Weighted cluster bounds for the two-orbital Hubbard model on the rectangular lattice at n = 5/3

Spin-½ electrons move on an infinite two-dimensional lattice. Each site i also has a second orbital, labelled i′. The bond vectors, in the lattice basis, are of two types:
  α (chains): (1,0), with t = 1, t′ = 0.2
  β (between chains): (0,1), with t = 0.5, t′ = 0.1
Each site has four bonds.

  H = Σ_bonds [−t T_ij − t′ T_i′j′] + Σ_sites [U d_i + U₂ d_i′ + ε′ n_i′ + U′ n_i n_i′],

with T_ij = Σ_σ (c†_iσ c_jσ + h.c.), n_i = n_i↑ + n_i↓ and d_i = n_i↑ n_i↓. Here U = 4, U₂ = 4, ε′ = 2 and U′ = 4. There are n = 5/3 electrons per site, and e is the ground-state energy per site. How well do clusters of 2 to 4 sites bound e from below?

Bounds are rounded outwards (lower ones down, upper ones up), and levels are rounded down unless marked “about”. Unless stated otherwise, gaps and percentages come from the printed numbers.

Single bonds. Sharing each site's terms equally among its bonds writes H − μ Σ (n_i + n_i′), with μ = 6, as a sum of two-site operators h.
  α, 1 per cell: h = −T_12 − 0.2 T_1′2′ + (d_1 + d_1′ + d_2 + d_2′) + (n_1 n_1′ + n_2 n_2′) − (n_1′ + n_2′) − 1.5(n_1 + n_2). With N = 0 to 8 electrons the lowest levels are 0, −2.5, −2.5 − 0.5√17 ≥ −4.5616, −4.8902, −4.7738, −3.8902, −0.5 − 0.5√17 ≥ −2.5616, −0.5 and 2.
  β, 1 per cell: h = −0.5 T_12 − 0.1 T_1′2′ + (d_1 + d_1′ + d_2 + d_2′) + (n_1 n_1′ + n_2 n_2′) − (n_1′ + n_2′) − 1.5(n_1 + n_2). The levels are 0, −2, −2.5 − 0.5√5 ≥ −3.6181, −4, −4, −3.1, −1.5 − 0.1√29 ≥ −2.0386, −0.1 and 2.
A cell has ⟨Σ (n_i + n_i′)⟩ = 5/3, so e ≥ −4.8902 − 4 + 6 × 5/3 = 1.1098.

Upper bounds come from trial states. Uncorrelated sites, filled at random so as to minimize just the on-site terms, have energy 8/3. A Hartree–Fock state with no appreciable local spins and about equal densities on all sites gives e ≤ 2.0022. Separate strips holding 3/4 of the bonds, in matrix-product states of bond dimension 120, give e ≤ 2.0079. A gap is the distance from a lower bound to 2.0022, relative to the energy 8/3 − 2.0022 ≈ 0.6645 gained over the uncorrelated sites.

Anderson's clusters. Averaging a ground state over the lattice's symmetries keeps its energy and gives equivalent terms equal means. So if a cluster operator h has the same total coefficient, for each type of term, as one cell of H − μ Σ (n_i + n_i′), then e − (5/3)μ = ⟨h⟩, which is at least the lowest level λ of h over all sectors of particle number and Sᶻ. Each bound has its own best μ, and a cluster's means refer to a mixture of the lowest states of h with the right density. The table gives the lower bound on e when each total is shared equally, and when the shares are optimized. Sites are named by position, so 10 is the site at (1,0).
row | sites | shape | bonds | largest sector | equal weights | optimized | gap | seconds
(a) | 00 01 10 | path | 1α 1β | 400 | 1.2828 | 1.6209 | 57% | 0.4
(b) | 00 01 10 11 | 4-ring | 2α 2β | 4900 | 1.7213 | 1.7213 | 42% | 1
(c) | 01 10 11 21 | star | 2α 1β | 4900 | 1.4553 | 1.7227 | 42% | 8
At equal size, optimized (c) beats (b) despite having fewer bonds.

Number the sites as listed, from 1. Row (a) has bonds α 13, β 12. In its certificate, at μ = 6.46, h is the sum over rows of the coefficient times the average of the operators.
operators | equal share | mean at equal shares (uncertified) | optimized coefficient, rounded
d_i, total 4:
  d_1 | 1/3 | 0.18 | 2.65
  d_2 | 1/3 | 0.85 | 0.08
  d_3 | 1/3 | 0.36 | 1.27
d_i′, total 4:
  d_1′ | 1/3 | 0.00 | 1.97
  d_2′ | 1/3 | 0.00 | 1
  d_3′ | 1/3 | 0.00 | 1.03
n_i n_i′, total 4:
  n_1 n_1′ | 1/3 | 0.50 | 2.78
  n_2 n_2′ | 1/3 | 0.01 | −0.08
  n_3 n_3′ | 1/3 | 0.27 | 1.3
n_i′, total −4.46:
  n_1′ | 1/3 | 0.67 | −3.15
  n_2′ | 1/3 | 0.01 | 0.14
  n_3′ | 1/3 | 0.32 | −1.45
n_i, total −6.46:
  n_1 | 1/3 | 0.92 | −4.09
  n_2 | 1/3 | 1.84 | −0.27
  n_3 | 1/3 | 1.24 | −2.1
The terms that leave no choice add −T_13 − 0.2 T_1′3′ − 0.5 T_12 − 0.1 T_1′2′.
With 0, 1, 2, … electrons the lowest levels are about 0.00, −4.56, −7.69, −8.64, −9.150, −9.146, −9.145, −8.98, −8.07, −6.98, −5.33, −2.37, 2.16. The proved minimum gives e ≥ −9.1503 + 6.46 × 5/3 ≥ 1.6163. A separate certificate, not shown, has less rounded coefficients, and its own minimum over all particle numbers gives 1.6209. Equal weights let ⟨n_2⟩ exceed ⟨n_1⟩ by 0.92, and the optimum brings both to about 1.33.

Reweighting (a) gains 0.3381, or 47% of its gap at equal weights. By the unrounded bounds of separate runs, reweighting only n_i′ with n_i gives 85% of that gain, only d_i with d_i′ gives 82% and only n_i n_i′ gives 38%. Reweighting all but n_i′ with n_i gives 82%, all but d_i with d_i′ gives 92% and all but n_i n_i′ gives 85%.

The gap 0.3813 of (a) splits among the terms of H by the difference of their uncertified means:
term | coefficient per site | mean in the bound | in the best trial state | part of the gap
T_ij on α bonds | −1 | 1.19037 | 0.55898 | 0.631
T_i′j′ on α bonds | −0.2 | 0.54482 | 0.00000 | 0.109
T_ij on β bonds | −0.5 | 1.18831 | 0.43322 | 0.378
T_i′j′ on β bonds | −0.1 | 0.54436 | 0.00000 | 0.054
d_i | 4 | 0.42631 | 0.69444 | 1.073
d_i′ | 4 | 0.00000 | 0.00000 | 0.000
n_i n_i′ | 4 | 0.29925 | 0.00000 | −1.197
n_i′ | 2 | 0.33333 | 0.00000 | −0.667

Result: 1.7227 ≤ e ≤ 2.0022, a gap of 42%. The lower bound comes from row (c), by a separate certificate that is not shown.